Casimir bounds for Ni₁₆ as a 16-site fragment of the square lattice

All 16 sites are Ni²⁺ (s = 1). H = Σ J Sᵢ·Sⱼ over 20 bonds (model values, cm⁻¹):
J = 8 on 1–2, 1–5, 2–6, 3–4, 3–7, 4–5, 4–8, 5–6, 6–9, 7–8, 8–11, 9–10, 9–13, 10–14, 11–12, 11–15, 12–13, 12–16, 13–14, 15–16
Bound E₀, the lowest of its 4.3×10⁷ energies, by splitting H into solvable pieces.

Bounds are rounded outwards (lower ones down, upper ones up). Gaps, the slack and its shares come from the printed numbers.

If H is a sum of pieces, E₀ is at least the sum of their lowest eigenvalues. S(A) sums the spins on the sites A, so S(A)² = Σ s(s+1) + 2Σ Sᵢ·Sⱼ. Two such spins of sizes a and b, coupled to c (written a ⊗ b → c), have S(A)·S(B) = [c(c+1) − a(a+1) − b(b+1)]/2. Images are under the 8 symmetries generated by (1 2)(3 10)(4 9)(5 6)(7 14)(8 13)(11 12)(15 16) and (1 3)(2 7)(4 5)(6 8)(9 11)(10 15)(12 13)(14 16).

Minimizing each bond, E₀ ≥ −20×8×1×(1 + 1) = −320. That would need S₄·S(3,5,8) = −3×2 = −6, below its minimum −4.

A star is a site with some of its neighbours. A linear program shares the couplings among stars:
  4 S₄·S(3,5,8) ≥ −4×1×(3 + 1) = −16 [8 images]
  4 S₁·S(2,5) ≥ −4×1×(2 + 1) = −12 [8 images]
Pairs in several pieces get their full J: 2×4 = 8 on 1–2, 1–5, 4–5, 4–8 (and pairs equivalent by symmetry). So E₀ ≥ −8×16 − 8×12 = −224. Bicliques such as S(1,6)·S(2,5) gain nothing.

Any state's mean energy bounds E₀ from above. A collinear state with 2, 3, 5, 8, 9, 12, 14, 15 down satisfies every bond and gives −20×8 = −160. In a coupled state Sᵢ acts as gᵢS(A) (projection theorem), with g = 1 at first. Joining A to B adds the energy K times the product S(A)·S(B), where K = Σ J gᵢgⱼ over the bonds between them:
  Align S(2,5) to 2: g = 1/2.
  Align S(4,7) to 2: g = 1/2.
  Align S(10,13) to 2: g = 1/2.
  S(10,13) with S₁₄, 2 ⊗ 1 → 1: product (2 − 6 − 2)/2 = −3, K = 2×8×(1/2) = 8, energy −24; g scales by (6 − 3)/2 = 3/2 and −1/2.
  S₆ with S(10,13,14), 1 ⊗ 1 → 2: product (6 − 2 − 2)/2 = 1, K = 0, energy 0; g scales by 1/2 and 1/2.
  S₃ with S(4,7), 1 ⊗ 2 → 1: product (2 − 2 − 6)/2 = −3, K = 2×8×(1/2) = 8, energy −24; g scales by (2 − 3)/2 = −1/2 and 3/2.
  S₁ with S(2,5), 1 ⊗ 2 → 1: product (2 − 2 − 6)/2 = −3, K = 2×8×(1/2) = 8, energy −24; g scales by (2 − 3)/2 = −1/2 and 3/2.
  S(6,10,13,14) with S₉, 2 ⊗ 1 → 1: product (2 − 6 − 2)/2 = −3, K = 8×(1/2) + 2×8×(3/8) = 10, energy −30; g scales by (6 − 3)/2 = 3/2 and −1/2.
  S(1,2,5) with S₁₂, 1 ⊗ 1 → 2: product (6 − 2 − 2)/2 = 1, K = 0, energy 0; g scales by 1/2 and 1/2.
  S(1,2,5,12) with S(6,9,10,13,14), 2 ⊗ 1 → 1: product (2 − 6 − 2)/2 = −3, K = 2×8×(3/8)×(3/4) + 8×(1/2)×(9/16) = 6.75, energy −20.25; g scales by (6 − 3)/2 = 3/2 and −1/2.
  S(1,2,5,6,9,10,12,13,14) with S₁₅, 1 ⊗ 1 → 2: product (6 − 2 − 2)/2 = 1, K = 0, energy 0; g scales by 1/2 and 1/2.
  S(1,2,5,6,9,10,12,13,14,15) with S₁₆, 2 ⊗ 1 → 1: product (2 − 6 − 2)/2 = −3, K = 8×(3/8) + 8×(1/2) = 7, energy −21; g scales by (6 − 3)/2 = 3/2 and −1/2.
  S(3,4,7) with S₁₁, 1 ⊗ 1 → 2: product (6 − 2 − 2)/2 = 1, K = 0, energy 0; g scales by 1/2 and 1/2.
  S(1,2,5,6,9,10,12…16) with S(3,4,7,11), 1 ⊗ 2 → 1: product (2 − 2 − 6)/2 = −3, K = 8×(3/8)×(27/64) + 8×(1/2)×(9/16) + 8×(1/2)×(3/4) = 417/64, energy −1251/64; g scales by (2 − 3)/2 = −1/2 and 3/2.
  S(1…7,9…16) with S₈, 1 ⊗ 1 → 0: product (0 − 2 − 2)/2 = −2, K = 2×8×(9/16) + 8×(3/4) = 15, energy −30.
So E₀ ≤ −3×24 − 2×30 − 20.25 − 21 − 1251/64 = −12339/64, with S = 0.

method | certified E₀ | relative gap to −210.81
20 bonds | ≥ −320.00 | 52%
+ 40 stars | ≥ −224.00 | 6.3%
+ 4 bicliques | ≥ −224.00 | 6.3%
+ mixtures of S(A)², S(B)², S(A)·S(B) on pairs, ≤ 6 connected sites, stars or bicliques (0.1 s) | ≥ −224.00 | 6.3%
SDP, ⟨O†O⟩ ≥ 0 for O linear in the spins (20 moments, <0.1 s) | ≥ −320.01 | 52%
SDP, O quadratic (986 moments, 2 s) | ≥ −212.96 | 1.0%
collinear | ≤ −160.00 | 24%
coupled | ≤ −192.79 | 8.5%
matrix-product state (80 multiplets kept, S = 0, 1 s) | ≤ −210.81 | 0

Uncertified ⟨Sᵢ·Sⱼ⟩, averaged over images, in the matrix-product state (coupled state in brackets): −1.521 (−1.500) on 1–2, −1.355 (−1.230) on 1–5, −1.104 (−1.080) on 4–5, −1.253 (−0.984) on 4–8. The last split's slack, −210.81 + 224 = 13.19, divides among its pieces by how far their means in that state (from unrounded correlations) exceed their minima:
piece | mean | minimum | share with images
4 S₄·S(3,5,8) | −14.85 | −16 | 70%
4 S₁·S(2,5) | −11.504 | −12 | 30%